Two electrons in an elliptic quantum dot in a magnetic field

Two electrons in a trap with frequencies 1 and 3, and a magnetic field of cyclotron frequency 0.5, have the relative Hamiltonian H = p² + ¼[1.0625x² + 9.0625y²] − 0.25L + λ/r on ℝ², in oscillator units, with λ = 2 and L the angular momentum. E₁ ≤ E₂ ≤ … are its singlet levels that are even under inversion.

Bounds, including ρ, are rounded outwards (lower ones down, upper ones up), and the starting bound on E₅ is lowered by a further 0.001. Gaps come from the printed numbers.

At λ = 0 the modes have frequencies ½[√(4² + 0.5²) ∓ √(2² + 0.5²)], so the levels 0.98479(i + ½) + 3.04634(j + ½), with i + j even, begin with 2.0156 at (0, 0), 3.9851 at (2, 0), 5.9547 at (4, 0), 6.0467 at (1, 1) and 7.9243 at (6, 0). The tangent 2/r ≥ 3/1.68 − r²/1.68³ takes 0.84359 off each squared trap frequency, leaving modes 0.3895 and 2.9002. So E₁ ≥ 3.430 from 1.7857 + 0.5 × 0.3895 + 0.5 × 2.9002 and E₂ ≥ 4.209 from 1.7857 + 2.5 × 0.3895 + 0.5 × 2.9002.

Trial functions are rᵏ exp(ilθ) exp(−0.45r²), with θ the angle from the x axis and |l| ≤ k ≤ D, where the two lowest powers of l = 0 enter only as 1 + λr to keep ⟨H²⟩ finite. H sends rᵏ to (l² − k²)rᵏ⁻² + λrᵏ⁻¹ + (1.8k + 1.8 − 0.25l)rᵏ + (1.455625 − 2 cos²θ)rᵏ⁺², and between l = −2, 0 and 2, cos²θ has diagonal 1/2, 1/2, 1/2 and couplings 1/4 and 1/4.

Levels rise with λ, and if Eₙ₊₁ ≥ ρ, a state with mean η < ρ and variance σ² proves Eₙ ≥ η − σ²/(ρ − η). So start from E₅ ≥ 7.923, and raise λ while the Ritz value of E₄ (D = 28) stays under that.
λ | Ritz values just below η | η − σ²/(ρ − η) | from here on
2 | 4.12, 5.63, 7.13 | 7.2993 − (1.9×10⁻⁷)/(7.923 − 7.2993) | E₄ ≥ 7.299

At λ = 2, take ρ = 7.299. On the lowest three Ritz vectors, each negative eigenvalue μ of H − ρ against (H − ρ)² gives one of Lehmann's lower bounds ρ + 1/μ, from E₃ down. E₁'s gap is relative to its Coulomb shift 2.10.
D | functions | E₃ | E₂ | E₁ | σ² for E₁ | gap | time
4 | 12 | [4.91, 7.44] | [3.93, 6.05] | ≤ 4.169 | 0.32 | – | 10 ms
6 | 24 | [5.33, 7.23] | [4.09, 5.75] | [−0.55, 4.13] | 0.083 | 223% | 20 ms
8 | 40 | [5.76, 7.17] | [5.15, 5.66] | [4.1100, 4.1174] | 0.017 | 0.35% | 20 ms
12 | 84 | [6.83, 7.14] | [5.6183, 5.6283] | [4.11585, 4.11601] | 0.00044 | 0.0076% | 40 ms
16 | 144 | [7.108, 7.128] | [5.62708, 5.62736] | [4.1159814, 4.1159842] | 8.6×10⁻⁶ | 0.00013% | 80 ms
24 | 312 | [7.127045, 7.127065] | [5.62733229, 5.62733242] | [4.115983836, 4.115983838] | 2.1×10⁻⁹ | 9.5×10⁻⁸% | 0.21 s
For E₁ alone, ρ = 4.209 would have served too. E₁'s trial state has weights 0.0008, 0.0097, 0.1011, 0.6502, 0.1990, 0.0338, 0.0047, 0.0006 in l = −6, −4, −2, 0, 2, 4, 6, 8, and under 0.0001 in each other l.